Bottom of the lowest band, from local energies, in a one-dimensional lattice with a centre of inversion

A particle in the infinite continuum has H = −∇² + V, where

V = 1.5 C₁ + C₂
C₁ = cos 2x
C₂ = cos 3x

Here x is the position times the lattice's wave number b, and energies are in units of ħ²b²/2m. Bound the least energy E₀, which is measured from V's mean.

Bounds are rounded outwards (lower ones down, upper ones up). Percentages come from the printed numbers.

Term by term V ≥ −(1.5×1 + 1×1) = −2.5, and subdividing the cell proves V ≥ v = −2.03. To improve on E₀ ≥ −2.03, write H = (∇ + ∇S)†·(∇ + ∇S) + ε, with S real and periodic. Here ε = V + ∇²S − |∇S|² is the local energy of exp(−S). The first term is nonnegative and annihilates exp(−S), so min ε ≤ E₀ ≤ max ε (Barta).

Build S from C₁ and C₂. Each symmetrized wave C below has −∇²C = tC, so its coefficient in ∇Cᵢ·∇Cⱼ is that in CᵢCⱼ times (tᵢ + tⱼ − t)/2.

wave | t | size at most
C₁ | 4 | 1
C₂ | 9 | 1
C₃ = cos x | 1 | 1
C₄ = cos 4x | 16 | 1
C₅ = cos 5x | 25 | 1
C₆ = cos 6x | 36 | 1

C₁² = 1/2 + (1/2) C₄, so |∇C₁|² = 2 − 2 C₄
C₁C₂ = (1/2) C₃ + (1/2) C₅, so ∇C₁·∇C₂ = 3 C₃ − 3 C₅
C₂² = 1/2 + (1/2) C₆, so |∇C₂|² = 9/2 − (9/2) C₆

For S = s₁C₁ + s₂C₂, ε has mean −2 s₁² − 4.5 s₂², and its terms include C₁ times 1.5 − 4 s₁ and C₂ times 1 − 9 s₂.

The coefficients 0.375 and 1/9 would make ∇²S cancel V. Tuned for a term-by-term estimate, S = 0.33 C₁ + 0.11 C₂ gives
ε = −0.27225 + 0.18 C₁ + 0.01 C₂ − 0.2178 C₃ + 0.2178 C₄ + 0.2178 C₅ + 0.05445 C₆.
The waves add up to at most 0.8979 in size, so E₀ ≥ −1.171.

Tuned for the true minimum, S = 0.25 C₁ + 0.1 C₂ gives
ε = −0.17 + 0.5 C₁ + 0.1 C₂ − 0.15 C₃ + 0.125 C₄ + 0.15 C₅ + 0.045 C₆.
At x = π/2, ε ≈ −0.590, and subdivision proves −0.611 ≤ ε ≤ 0.61 everywhere.

Since min ε is concave in S, it can be maximized numerically, and then proved by subdivision. The listed waves join S in order of their terms' sizes in the last ε above. The shortfall is measured from the upper end of −0.332400 ≤ E₀ ≤ −0.332399, which Ritz's method and a Schur complement give in 57 fully symmetric functions (the ground state is positive, so it has that symmetry).

waves in S | rounded coefficients of C₁, C₂ | E₀ ≥ | relative shortfall | time
C₁ and C₂ | 0.26, 0.10 | −0.597 | 80% | 19 ms
+ C₃, C₅ | 0.31, 0.11 | −0.430 | 29% | 13 ms
+ C₄, C₆ | 0.36, 0.091 | −0.363 | 9.2% | 34 ms
+ 6 more from the previous row's ε | 0.37, 0.097 | −0.33285 | 0.14% | 42 ms

Add one wave to C₁ and C₂ and optimize again. C₃ with a rounded coefficient of −0.27 gives E₀ ≥ −0.497 (removing 38% of the shortfall), C₄ with 0.012 gives −0.570 (10%) and C₅ with 0.0098 gives −0.450 (56%). C₆ removes little or nothing.

Second-order perturbation theory gives −1.5²×(1/2)/4 − 1²×(1/2)/9 ≈ −0.3368, which is provably too low, by about 1.3% of |E₀|.